Classical Heisenberg spins on the Shastry–Sutherland lattice, with J₁, J₂ and J₄

The infinite Shastry–Sutherland lattice has sites (1,−2), (−2,−1), (2,1), (−1,2), repeated with periods (6,0) and (0,6), with metric R² = x² + y². Each site has a classical unit vector S in three dimensions, and H = Σ J Sᵢ·Sⱼ, counting each pair once, with couplings labelled by symmetry class.

class | R² | example | pairs per site
1 | 8 | (4,−1) to (2,1) | 1/2
2 | 10 | (2,1) to (−1,2) | 2
4 | 32 | (1,−2) to (5,2) | 1/2

Bound the ground-state energy per site, E₀, for (J₁, J₂, J₄) = (−6, −5, 6), (20, −17, 5), (6, 3, 1) and (−10, −3, 1).

Decimal bounds are rounded outwards (lower ones down, upper ones up). The field that saturates the spins is rounded up, and gaps come from the printed bounds.

The Luttinger–Tisza method relaxes |S| = 1 on every site to ⟨|S|²⟩ = 1 on average. The energy is then a quadratic form in Fourier modes, so E₀ ≥ min λ(k), where λ is the lowest eigenvalue of Λ = ½ Σ J e^(ik·r), summed over the separations r from one sublattice to another. Here k·r = ux + vy, and the sublattices are those of (2,1), (1,−2), (−1,2) and (−2,−1). The nonzero upper entries are
Λ₁₂ = Λ₃₄ = (1/2)J₂(e^(i(−u+3v)) + e^(i(−u−3v)))
Λ₁₃ = Λ₂₄ = (1/2)J₂(e^(i(3u+v)) + e^(i(−3u+v)))
Λ₁₄ = (1/2)J₁ e^(i(2u−2v)) + (1/2)J₄ e^(i(−4u+4v))
Λ₂₃ = (1/2)J₁ e^(i(−2u−2v)) + (1/2)J₄ e^(i(4u+4v))

Symmetric points of the zone, with some exact eigenvalues, are:
k₁ = (0°, 0°): (−J₁ − J₄)/2 (×2), (J₁ − 4J₂ + J₄)/2, (J₁ + 4J₂ + J₄)/2
k₂ = (30°, 0°)
k₃ = (30°, 30°): (−J₁ − J₄)/2 (×2), (J₁ + J₄)/2 (×2)

For (−6, −5, 6), in terms of each class's mean C = ⟨Sᵢ·Sⱼ⟩, the energy per site is E = −3C₁ − 10C₂ + 3C₄ ≥ −16. A squared sum of the spins a, b, c, … of a cluster is never negative, and averaging it over the cluster's symmetry images constrains these means. Brackets give the classes of its pairs. Elaborate squares can do better than simple ones, but are listed only where they match the best bound from λ.
On the triangle a (1,−2), b (2,1), c (5,2) [ab, bc in class 2; ac in 4], ⟨|a − 2b + c|²⟩ = 6 − 8C₂ + 2C₄, so L₁ = 3 − 4C₂ + C₄ ≥ 0.
On the sites of L₁, L₂ = ⟨|a − b + c|²⟩ = 3 − 4C₂ + 2C₄ ≥ 0. So E + 21/2 = 2L₁ + (1/2)L₂ + 3(1 − C₁) ≥ 0.
In floating point, λ = −10, −7.8102, 0 at the symmetric points. The least found is −61/6, at k = (8.4°, 6.9°). A grid of N steps along each reciprocal period misses at most B(2π/N)²/8, where B sums bounds on Λ's second derivatives in those phases. With B = 55/9, the grids N = 8, 64, 8192 (refined only where needed, in interval arithmetic) have the least λ = −10.1664, −10.1667, −61/6, and so prove E₀ ≥ −10.64, −10.1741, −10.1667, in 4 s.
Coplanar spins at azimuth k·r + φ on the site at r (one φ for each sublattice), with k = (0°, −11.2°), φ = (0°, 0°, −22.4°, −22.4°), all at polar angle 90° (as whenever none is given), have C = (1, 0.83292, 0.38752) and E ≤ −10.1666. So −10.1667 ≤ E₀ ≤ −10.1666. Relative to the size of the upper bound, the gaps were 57% (bonds), 3.3% (squares) and 0.00098% (Luttinger–Tisza, all from the grid and rounding). The lower bound used only ⟨|S|²⟩ = 1, so it holds for every mode. The uniform mode has eigenvalue −10, so at magnetization M, E ≥ −10.1667 + 0.1667M², and a field h ≥ 0.34, which adds −hM, saturates the spins.

For (20, −17, 5), E = 10C₁ − 34C₂ + (5/2)C₄ ≥ −93/2.
On the triangle a (2,1), b (−1,2), c (1,4) [bc in 1; ab, ac in 2], L₃ = ⟨|b + c − a|²⟩ = 3 + 2C₁ − 4C₂ ≥ 0.
On the rhombus a (1,−2), b (4,−1), c (2,1), d (5,2) [bc in 1; ab, ac, bd, cd in 2; ad in 4], ⟨|b + c − a − d|²⟩ = 4 + 2C₁ − 8C₂ + 2C₄, so L₄ = 2 + C₁ − 4C₂ + C₄ ≥ 0. So E + 23 = (3/2)L₃ + 7L₄ + (9/2)(1 − C₄) ≥ 0.
Here λ = −43/2, −18.5809, −25/2 at the symmetric points. The least found is −21.9500, at k = (10°, 3.3°). With B = 125/9, the grids N = 8, 64, 8192 have the least λ = −21.9490, −21.9499, −21.9500, and so prove E₀ ≥ −23.1, −21.967, −21.9501, in 3 s.
Coplanar spins with k = (0°, 10.6°), φ = (0°, 0°, −42.4°, −42.4°) have C = (0.4446352, 0.8498927, 1) and E ≤ −21.9499. So −21.9501 ≤ E₀ ≤ −21.9499. The gaps were 112% (bonds), 4.8% (squares) and 0.00091% (Luttinger–Tisza, all from the grid and rounding).

For (6, 3, 1), E = 3C₁ + 6C₂ + (1/2)C₄ ≥ −19/2.
On the sites of L₄, ⟨|a + 2b + 2c + d|²⟩ = 10 + 8C₁ + 16C₂ + 2C₄, so L₅ = 5 + 4C₁ + 8C₂ + C₄ ≥ 0. So E + 4 = (3/4)L₅ + (1/4)(1 − C₄) ≥ 0.
Here λ = −7/2, −3.9051, −7/2 at the symmetric points. The least found is −4, at k = (20°, 0°).
Coplanar spins with k = (0°, 40°), φ = (0°, 0°, −160°, −160°) have C = (−1/2, −1/2, 1) and E = −4. So E₀ = −4. The gaps were 138% (bonds) and 0 (squares).

For (−10, −3, 1), E = −5C₁ − 6C₂ + (1/2)C₄ ≥ −23/2. Better, E + 21/2 = (1/2)L₁ + 5(1 − C₁) + 4(1 − C₂) ≥ 0.
Here λ = −21/2, −6.2650, −9/2 at the symmetric points. The least found is −21/2, at k₁.
Collinear spins with k = (0°, 0°), φ = (0°, 0°, 0°, 0°) have C = (1, 1, 1) and E = −21/2. So E₀ = −21/2. The gaps were 9.5% (bonds) and 0 (squares).